14 free fermions in a polyomino of 14 squares

· · A B C
· D E F G
H I J K ·
L M N · ·

A to N are unit squares. Spinless fermions fill the lowest 14 levels λₙ of the continuum −∇² in their union, which has hard walls. Bound each level and the total energy. How evenly do they spread?

Bounds are rounded outwards (lower ones down, upper ones up). Gaps and percentages come from the printed bounds.

With area 14, the Li–Yau bound on the sum is 2π×14²/14 ≥ 87.96. Cutting the region into rectangles, and freeing each side that isn't entirely wall, lowers every level. A rectangle's levels are π² times the sum of (half-waves/length)² along x and y:

piece | size | hard on | levels/π²
ABCEFG | 3×2 | right, top | (1/6)² + (1/4)² = 13/144; (1/2)² + (1/4)² = 5/16; (1/6)² + (3/4)² = 85/144; (5/6)² + (1/4)² = 109/144; (1/2)² + (3/4)² = 13/16; (5/6)² + (3/4)² = 181/144; too high: (7/6)² + (1/4)² = 205/144
D | 1×1 | left, top | (1/2)² + (1/2)² = 1/2; too high: (1/2)² + (3/2)² = 5/2
HIJLMN | 3×2 | left, bottom | (1/6)² + (1/4)² = 13/144; (1/2)² + (1/4)² = 5/16; (1/6)² + (3/4)² = 85/144; (5/6)² + (1/4)² = 109/144; (1/2)² + (3/4)² = 13/16; (5/6)² + (3/4)² = 181/144; too high: (7/6)² + (1/4)² = 205/144
K | 1×1 | right, bottom | (1/2)² + (1/2)² = 1/2; too high: (1/2)² + (3/2)² = 5/2

Hard partitions raise every level:

piece | size | levels/π²
ABCEFG, HIJLMN | 3×2 | (1/3)² + (1/2)² = 13/36; (2/3)² + (1/2)² = 25/36; (1/3)² + 1 = 10/9; 1 + (1/2)² = 5/4; (2/3)² + 1 = 13/9; 1 + 1 = 2; too high: (4/3)² + (1/2)² = 73/36
D, K | 1×1 | 1 + 1 = 2; too high: 1 + 2² = 5

Crouzeix–Raviart levels μₙ on triangles of diameter at most h give 1/λₙ ≤ 1/μₙ + (0.1893h)² (Liu). This proves λ₁₆ ≥ 19.3, which lets the Lehmann–Goerisch method turn 15 piecewise polynomial Ritz functions into lower bounds. Level by level, there are four lower bounds and two upper ones:

n | ≥ cut | ≥ enclosing 5×4 box | ≥ Liu | ≥ Lehmann | ≤ Ritz | ≤ partitioned
1 | 0.89 | 1.01 | 1.92 | 1.94685 | 1.94687 | 3.57
2 | 0.89 | 2.19 | 3.08 | 3.09948 | 3.09949 | 3.57
3 | 3.08 | 2.86 | 4.81 | 4.84328 | 4.84330 | 6.86
4 | 3.08 | 4.04 | 6.27 | 6.35713 | 6.35716 | 6.86
5 | 4.93 | 4.16 | 6.97 | 7.02408 | 7.02410 | 10.97
6 | 4.93 | 5.94 | 7.48 | 7.55474 | 7.55477 | 10.97
7 | 5.82 | 6.02 | 10.19 | 10.31280 | 10.31286 | 12.34
8 | 5.82 | 6.93 | 10.33 | 10.44563 | 10.44570 | 12.34
9 | 7.47 | 7.13 | 12.42 | 12.56607 | 12.56615 | 14.26
10 | 7.47 | 8.78 | 12.78 | 12.92991 | 12.92999 | 14.26
11 | 8.01 | 9.10 | 12.88 | 13.07533 | 13.07543 | 19.74
12 | 8.01 | 10.26 | 13.50 | 13.69281 | 13.69290 | 19.74
13 | 12.40 | 10.48 | 16.40 | 16.65798 | 16.65834 | 19.74
14 | 12.40 | 11.44 | 17.54 | 17.87915 | 17.88076 | 19.74

Below, bracketing sums the cut and partitioned columns, and the finer Liu row and the last row sum theirs. The other rows are separate runs. Rows with a polynomial degree use Lehmann–Goerisch and Ritz, on meshes that are plain or graded towards the re-entrant corners. Liu's totals are compared with the last upper bound.

method | size | total ≥ | total ≤ | gap/upper | time
bracketing | 4 and 4 pieces | 85 | 175 | 51% | –
Liu, h = 0.50 | 318 edges | 116.6 | – | 16% | 50 ms
Liu, h = 0.13 | 5304 edges | 136.5 | – | 1.4% | 0.8 s
degree 2 | 95 functions | no bound, as Ritz value 15 is 20.23 | 145.4 | – | 9 ms
degree 3 | 226 functions | 134.2 | 139.1 | 3.5% | 40 ms
degree 3, graded | 634 functions | 136.9 | 138.7 | 1.3% | 50 ms
degree 5, graded | 2976 functions | 138.3852 | 138.3879 | 0.0020% | 0.3 s

A uniform gas would have 1.00 particles per unit area. The trial determinant has these densities, uncertified:

   ·    · 0.76 1.03 0.86
   · 0.82 1.34 1.36 0.83
0.83 1.36 1.34 0.82    ·
0.86 1.03 0.76    ·    ·